Ground state of 6 logarithmic charges on the real line beside 1 fixed charge

6 classical unit charges move on the real line, with the pair energy −ln|x − x′|. Each also has the energy U(x) = x²/2 − x − 5 ln|x|, from a displaced harmonic trap and a charge 5 fixed at 0. Find the lowest energy E₀, and how many charges lie on each side of 0.

Bounds, including the cost of any other n, are rounded outwards (lower ones down, upper ones up). Gaps come from the printed bounds.

With the order fixed, and the number n of charges left of 0, every term is convex, so the energy lies above its tangent plane and a stationary point is that sector's minimum. Following Stieltjes, let y = Π(x − x_i). The force on x_i from the other mobile charges is y″/(2y′), and must equal U′ = x − 1 − 5/x. So xy″ + (−2x² + 2x + 10)y′ vanishes at all 6 zeros of y, and is a multiple of y. The leading power fixes the factor as −12x + λ, with λ still free.

Moving −12xy to the left leaves a tridiagonal eigenvalue problem for λ:
1 ↦ 12x
x ↦ 10x² + 2x + 10
x² ↦ 8x³ + 4x² + 22x
x³ ↦ 6x⁴ + 6x³ + 36x²
x⁴ ↦ 4x⁵ + 8x⁴ + 52x³
x⁵ ↦ 2x⁶ + 10x⁵ + 70x⁴
x⁶ ↦ 12x⁶ + 90x⁵
The leading minors of λ minus this matrix, by the three-term recursion, are
λ
λ² − 2λ − 120
λ³ − 6λ² − 332λ + 480
λ⁴ − 12λ³ − 584λ² + 3048λ + 31680
λ⁵ − 20λ⁴ − 800λ³ + 9592λ² + 110880λ − 403200
λ⁶ − 30λ⁵ − 880λ⁴ + 20952λ³ + 178480λ² − 2365440λ − 4838400
λ⁷ − 42λ⁶ − 700λ⁵ + 35112λ⁴ + 71056λ³ − 6233760λ² + 3588480λ + 130636800

The last has 7 real roots. Each gives a y with a different n, as isolating its zeros in interval arithmetic shows, so every sector is covered. Σx and E use the unrounded zeros.
λ | Σx | zeros | n | E, at least
−24.119 | 18.06 | 1.316, 1.962, 2.607, 3.282, 4.015, 4.877 | 0 | −22.0430
−14.282 | 13.141 | −2.229, 1.578, 2.3, 3.021, 3.789, 4.68 | 1 | −25.6947
−4.442 | 8.221 | −2.654, −1.713, 1.896, 2.706, 3.527, 4.459 | 2 | −25.812346
5.531 | 3.235 | −2.969, −2.113, −1.367, 2.281, 3.205, 4.198 | 3 | −22.5359
15.752 | −1.876 | −3.231, −2.42, −1.738, −1.113, 2.757, 3.87 | 4 | −15.8607
26.307 | −7.153 | −3.462, −2.681, −2.033, −1.457, −0.922, 3.401 | 5 | −5.6744
37.253 | −12.627 | −3.673, −2.914, −2.289, −1.738, −1.238, −0.775 | 6 | 8.2651
Each sector attains its E, so −25.812346 ≤ E₀ ≤ −25.812345, with n = 2. Any other n costs at least 0.11 more. For n = 2, y ≈ x⁶ − 8.221x⁵ + 7.181x⁴ + 81.02x³ − 152.4x² − 163.0x + 366.9.

Cluster bounds, for comparison. Averaging over all subsets of m charges, E is 30/(m(m − 1)) times the mean energy of a subset in the weaker field tU, with t = (m − 1)/5. The same equation gives a subset's minimum. The last column is the gap per pair, relative to the unit coupling.
m | t | best positions | minimum | factor | lower bound | gap
2 | 1/5 | −2.186, 3.379 | −2.33513 | 15 | −35.027 | 61%
3 | 2/5 | −2.213, 2.302, 4.056 | −6.29003 | 5 | −31.451 | 38%
4 | 3/5 | −2.221, 1.911, 3.077, 4.368 | −11.55233 | 5/2 | −28.881 | 20%
5 | 4/5 | −2.226, 1.706, 2.593, 3.508, 4.554 | −18.03455 | 3/2 | −27.052 | 8.3%